Frustrating spins 1/2 on a centred wheel with 7 spokes

All 8 sites have spin s = 1/2. H = Σ J Sᵢ·Sⱼ over 14 bonds:
J = 3 on 1–2, 1–7, 2–3, 3–4, 5–6, 6–7
J = 1 on 1–8, 3–8, 6–8
J = x on 2–8, 4–5, 4–8, 5–8, 7–8
As x rises from 0, bound the first point x* at which the ground state's total spin changes.

Bounds are rounded outwards (lower ones down, upper ones up), and the intercepts and slopes of the states' lines are rounded up. Percentages come from the printed bounds.

Write H = A + xB. For x ≤ 0, Lieb–Mattis applies to the sublattices {1,3,6} and {2,4,5,7,8}, of spins 3×1/2 = 3/2 and 5×1/2 = 5/2, so S = 1. Let E be the lowest energy with S = 1, and F that of the other 4 sectors. Certified diagonalization (<0.1 s) gives, at x = 0:
S | multiplets | energy ≥ | slope ⟨B⟩ ≤
0 | 14 | −7.920 | −1.264
1 | 28 | −8.970 | 0.939
2 | 20 | −5.806 | 1.009
3 | 7 | −0.807 | 1.156
4 | 1 | 5.249 | 1.251

Split B into solvable pieces, with S(…) summing spins:
  0.5 S(4,5,8)² ≥ 0.5×(1/2)×(3/2) = 0.375
  S₈·S(2,7) ≥ −(1/2)×(1 + 1) = −1
Subtract the squares' s(s+1) terms, 1.5×0.75 = 1.125. So B ≥ 0.375 − 1 − 1.125 = −1.75. By Weyl, F ≥ −7.92 − 1.75x while E's state at x = 0 gives E ≤ −8.969 + 0.939x, so x* ≥ 1.049/2.689 ≥ 0.390.

E and F are concave, so they lie above their chords and below their states' lines ⟨A⟩ + x⟨B⟩. The spin holds while one of E's lines is under F's chords, and has changed once one of F's lines is under E's chords. A coarse scan first finds the spin changed at x = 0.5, so start there.
x = 0.5: E ≥ −8.531 with line −8.931 + 0.803x, and F ≥ −8.556 (S = 0) with line −7.916 − 1.278x.
  −8.931 + 0.803x minus F's chord is −1.011 at 0 and 0.0265 at 0.5, so x* ≥ 0.5×1.011/1.0375 ≥ 0.4872.
  −7.916 − 1.278x minus E's chord is 1.054 at 0 and −0.024 at 0.5, so x* ≤ 0.5×1.054/1.078 ≤ 0.4889.
x = 0.488: E ≥ −8.54 with line −8.9339 + 0.8074x, and F ≥ −8.5404 (S = 0) with line −7.9166 − 1.2781x.
  −8.9339 + 0.8074x minus F's chord is −1.0139 at 0 and 0.0005112 at 0.488, so x* ≥ 0.488×1.0139/1.0144112 ≥ 0.4877.
  −7.9166 − 1.2781x minus E's chord is 1.0534 at 0 and −0.0003128 at 0.488, so x* ≤ 0.488×1.0534/1.0537128 ≤ 0.4879.

So 0.4877 ≤ x* ≤ 0.4879. The width is 0.041% of the lower end, and Weyl's bound reached 80% of that end. To first order in x, S = 0 would cross at (−7.92 + 8.97)/(0.939 + 1.264) ≈ 0.477. Classical spins start to cant near 0.442. Further diagonalization finds a ground state with S = 0 at x = 0.489, 0.5, 1, 1.5, 2, 3, 5 and 10.